Bose–Bose mixture on the square brush at filling 1 + 1

Each site of the infinite square brush (a square lattice of A sites, each with one B site hanging from it) holds any number of bosons a and b, with n = n_a + n_b. An A site (1/2 of all) has 4 square bonds and 1 pendant bond, and a B site has 1 pendant bond.
H = −Σ_square K_ij − ½ Σ_pendant K_ij + Σ u_i, with K_ij = a_i†a_j + b_i†b_j + h.c. and u = 2n_a(n_a − 1) + 2n_b(n_b − 1) + 6n_a n_b.
Bound e, the lowest energy per site at mean density ⟨n_a⟩ = 1 and ⟨n_b⟩ = 1.

Bounds and percentage ranges are rounded outwards (lower ends down, upper ends up). Gaps and other percentages come from the printed numbers.

Anderson's bound writes H as a sum of overlapping cluster Hamiltonians h, each at least its lowest level. A chemical potential handles the density: replacing u by v = u − 3.5n shifts e by −7. Each h conserves N = Σ n, so small N can be diagonalized (levels at or near the minimum are rounded down, to certified floors). For the tail of large N, h is bounded by a sum of one-site floors, since ±K_ij ≤ n_i + n_j, and minimizing over the composition gives u ≥ 2n² − 2n.
A square bond has h = −K₁₂ + (2/9)(v₁ + v₂). On |ab, ab⟩, |a², b²⟩, |ab², a⟩, |a²b, b⟩, |a²b², 0⟩ (symmetrized) it is [−4/9, 0, −2, −2, 0; 0, −4/3, −√2, −√2, 0; −2, −√2, 4/9, 0, −√2; −2, −√2, 0, 4/9, −√2; 0, 0, −√2, −√2, 4]. For N = 0…6 the lowest levels, with their (N_a, N_b), are 0, −1.778 (1, 0), −3.16 (2, 0), −4.118 (3, 0), −4.648 (4, 0), −4.7432 (5, 0), −4.403 (6, 0). For whole n the floor is (4/9)n² − (20/9)n ≥ n − 52/9 on each end, so h ≥ N − 104/9, which is at least −4.5556 from N = 7 on.
A pendant bond, from A to B, has h = −½K₁₂ + (1/9)v₁ + v₂. For N = 0…6 the lowest levels, with their (N_a, N_b), are 0, −3.578 (1, 0), −4.376 (2, 0), −4.7748 (3, 0), −4.773 (4, 0), −4.365 (5, 0), −3.55 (6, 0). For whole n the floor is (2/9)n² − (10/9)n ≥ n − 5 on A and 2n² − 6n ≥ n − 6 on B, so h ≥ N − 11, which is at least −4 from N = 7 on.
So e ≥ 7 − 4.7432 + 1/2 × (−4.7748) ≥ −0.131.

Trial states bound e from above. The best Gutzwiller product of one-site states that was found without phase separation has probabilities P(0), P(1), … ≈ 0.035, 0.260, 0.423, 0.226, 0.050, 0.006, <0.001, … with |⟨a⟩| = 0.13 and |⟨b⟩| = 1.35 on A, and <0.001, 0.021, 0.973, 0.006, <0.001, … with |⟨a⟩| = 0.26 and |⟨b⟩| = 0.08 on B. From its unrounded amplitudes, on-site energy 4.945 and hopping −3.73 give e ≤ 1.215. Products of clusters of 2 and 1 sites, holding 1/4 of the square bonds, give 1.204. Separating the species, each at density 2, in a cluster product, gives 1/2 × 0.512 + 1/2 × 0.512, or e ≤ 0.512.

In the table, a cluster's bonds first have equal weights within a class, each with its share of its ends. Then each u, n_a, n_b and bond gets its own weight. The chemical potential is optimized for every entry. Sectors up to the listed N (lower for a row's smaller clusters) are certified one by one, on symmetric states, which hold the lowest level by Perron–Frobenius. An asterisk means that the tail's floor is reached, so a higher N could do better. Gaps from the reweighted bounds to 0.512 are relative to T = 5.11, the size of the hopping energy in the phase-separated state.
clusters | sites | N ≤ | states in the largest sector | e ≥ (equal) | e ≥ (reweighted) | gap | seconds
bonds | 2, 2 | 18 | 100 | −0.130 | −0.091* | 12% | 3
pairs of adjacent bonds of one class + pendant bonds | 3, 2 | 23 | 3570 | 0.044 | 0.104* | 8.0% | 25
4-rings + pendant bonds | 4, 2 | 22 | 17003 | 0.129 | 0.180* | 6.5% | 76

For the 4-rings + pendant bonds, leaving the weights of n or of u unoptimized gives 0.148 or 0.129. With all weights free, also making equivalent sites agree on every P(n) up to n = 5 gives 0.193. Thus 0.193 ≤ e ≤ 0.512, and the Gutzwiller bound is too high by 13% to 20% of T.

With the hopping scaled by s, using reweighted bonds:
s | e ≥ | Gutzwiller e ≤
1/4 | 3.439 | 3.733
1/2 | 2.453 | 2.977
3/4 | 1.269 | 2.120
5/4 | −1.499 | 0.202
3/2 | −2.927 | −0.951
2 | −6.025 (limited by the tail) | −3.602
As e is concave in s, the true hopping energy at s = 1 is at least (−6.025 − 0.512)/1 = −6.537 and at most (0.512 − 3.439)/0.75 < −3.902.